Hydrogen in a hard sphere with a tetrahedral field and a magnetic field

In atomic units and without spin, H = ½(p + A)² − 1/r + 0.04(x²z − y²z), with A = 0.1(−y, x, 0), in the continuum ball r < 4, with ψ = 0 at its wall. Enclose E, the lowest level with L_z ≡ 1 mod 2. Levels are counted within that sector.

Bounds are rounded outwards (lower ones and floors down, upper ones up). Gaps come from the printed numbers.

Split off U = 0.04(x²z − y²z) + 0.005(x² + y²), which is at least −0.9856 in the ball. The rest, including 0.1L_z, separates, and local energies bound its first levels:
level | orbital (m) | at least | with U = −0.9856
1 | 2p (−1) | 0.0435 | −0.9421
2 | 2p (1) | 0.2435 | −0.7421
3 | 3d (−1) | 0.5213 | −0.4643
4 | 3d (1) | 0.7213 | −0.2643
5 | 4f (−3) | 0.8430 | −0.1426
6 | 4f (−1) | 1.0430 | 0.0574
7 | 3p (−1) | 1.1615 | 0.1759
8 | 4f (1) | 1.2430 | 0.2574
9 | 3p (1) | 1.3615 | 0.3759
10 | 5g (−3) | 1.4299 | 0.4443
11 | 4f (3) | 1.4430 | 0.4574
12 | 5g (−1) | 1.6299 | 0.6443

Try f = r(4 − r)Y(1, −1), where Y(ℓ, m) are normalized spherical harmonics with Condon–Shortley signs.
  (x²z − y²z)Y(1, −1) = r³[−(2√5/35)Y(2, 1) + (√30/105)Y(4, 1) + (√210/105)Y(4, −3)], and ⟨r³⟩ = 56/3.
  (x² + y²)Y(1, −1) = r²[(4/5)Y(1, −1) − (2√14/35)Y(3, −1)], and ⟨r²⟩ = 20/3.
With ⟨½p²⟩ = 21/32 and ⟨1/r⟩ = 7/16, E ≤ 0.65625 − 0.4375 − 0.1 + 2/75 ≤ 0.1455, and the variance is 0.2100. Temple's bound E ≥ ⟨H⟩ − variance/(ρ − ⟨H⟩) needs a floor ρ under level 2 but above ⟨H⟩, and −0.7421 is too low.

To raise it, replace U by sU − 0.9856(1 − s), so that every level rises with s. A floor ρ for one level then stays valid at larger s. There, each negative root of (H − ρ)v = μ(H − ρ)²v in a basis gives a floor ρ + 1/μ for one of the levels below (Lehmann). With 504 polynomials, and each s chosen beforehand from their Ritz values:
s | floor used | new floors, from level 1 | seconds, given the matrices
0.15 | 0.6443 for level 12 | −0.7915, −0.5918, −0.3141, −0.1143, 0.0104, 0.2081, 0.3262, 0.4079, 0.5264, 0.5966, 0.6100 | 0.4
0.2 | 0.5966 for level 10 | −0.7415, −0.5420, −0.2642, −0.0647, 0.0614, 0.2582, 0.3760, 0.4578, 0.5763 | 0.09
0.3 | 0.5763 for level 9 | −0.6417, −0.4428, −0.1646, 0.0342, 0.1635, 0.3584, 0.4749, 0.5575 | 0.09
0.35 | 0.5575 for level 8 | −0.5919, −0.3934, −0.1150, 0.0834, 0.2145, 0.4084, 0.5242 | 0.1
0.45 | 0.5242 for level 7 | −0.4926, −0.2950, −0.0160, 0.1813, 0.3167, 0.5082 | 0.1
0.6 | 0.5082 for level 6 | −0.3443, −0.1486, 0.1319, 0.3271, 0.4699 | 0.1
0.7 | 0.4699 for level 5 | −0.2458, −0.0517, 0.2301, 0.4236 | 0.1
0.85 | 0.4236 for level 4 | −0.0988, 0.0926, 0.3770 | 0.1
1 | 0.3770 for level 3 | 0.0475, 0.2355 | 0.1
With ρ = 0.2355 as the floor for level 2, the single function f gives E ≥ 0.14542 − 0.2100/0.09008 ≥ −2.2. Four orthogonal functions, each normalized, do better:
function | row of H | row of H² | coefficient
r(4 − r)Y(1, −1) | 0.1454, 0.3271, −0.1075, 0.1236 | 0.23115, 0.93898, −0.16365, 0.30104 | 30
r(4 − r)(r − 5/2)Y(1, −1) | 0.3271, 1.4066, −0.0833, 0.1231 | 0.93898, 4.36283, −0.32468, 0.62067 | −6
r²(4 − r)Y(2, 1) | −0.1075, −0.0833, 0.8733, 0 | −0.16365, −0.32468, 1.40660, −0.03869 | 2
r⁴(4 − r)Y(4, −3) | 0.1236, 0.1231, 0, 1.8491 | 0.30104, 0.62067, −0.03869, 7.01606 | −1
That mixture has ⟨H⟩ ≈ 52.2443/941 ≈ 0.0555, ⟨H²⟩ ≈ 17.40126/941 ≈ 0.01849 and variance 0.0154, so −0.031 ≤ E ≤ 0.056.

Lehmann's lower bound is Temple's for the best mixture. Here it and Ritz's upper bound use polynomials in r, x, y and z that vanish at the wall, and Δ ≈ 0.188 is the distance to level 2.
degree | functions | Lehmann from 0.2355 | Ritz | gap/Δ | seconds, given the matrices
2 | 2 | −2.2 | 0.2 | 13 | 0.004
3 | 6 | −0.05 | 0.06 | 0.59 | 0.003
4 | 14 | −0.003 | 0.055 | 0.31 | 0.003
5 | 26 | 0.016 | 0.050 | 0.18 | 0.003
6 | 44 | 0.0455 | 0.0477 | 0.012 | 0.005
8 | 100 | 0.04716 | 0.04757 | 0.0022 | 0.01
10 | 190 | 0.0475500 | 0.0475526 | 1.4e-5 | 0.03
12 | 322 | 0.04755235 | 0.04755247 | 6.4e-7 | 0.06
The first floor, −0.7421, is below E itself.

The best function has ⟨x²z − y²z⟩ ≈ −0.849 (f has 0) and ⟨x² + y²⟩ ≈ 4.16 (f has 5.33), and its largest weights are 0.9811 on Y(1, −1), 0.0137 on Y(2, 1), 0.0045 on Y(4, −3), 3.5e-4 on Y(4, 1) and 2.6e-4 on Y(3, −1) (uncertified).

Scaling the applied fields:
factor | steps in s | level 2's floor before | after | lower | upper
0.1 | 1 | 0.0549 | 0.1535 | 0.133542 | 0.133543
0.3 | 1 | −0.1222 | 0.1734 | 0.113739 | 0.113740
0.7 | 4 | −0.4765 | 0.2115 | 0.075230 | 0.075231
1 | 9 | −0.7421 | 0.2355 | 0.047552 | 0.047553
At factor 1.3 no bound was found.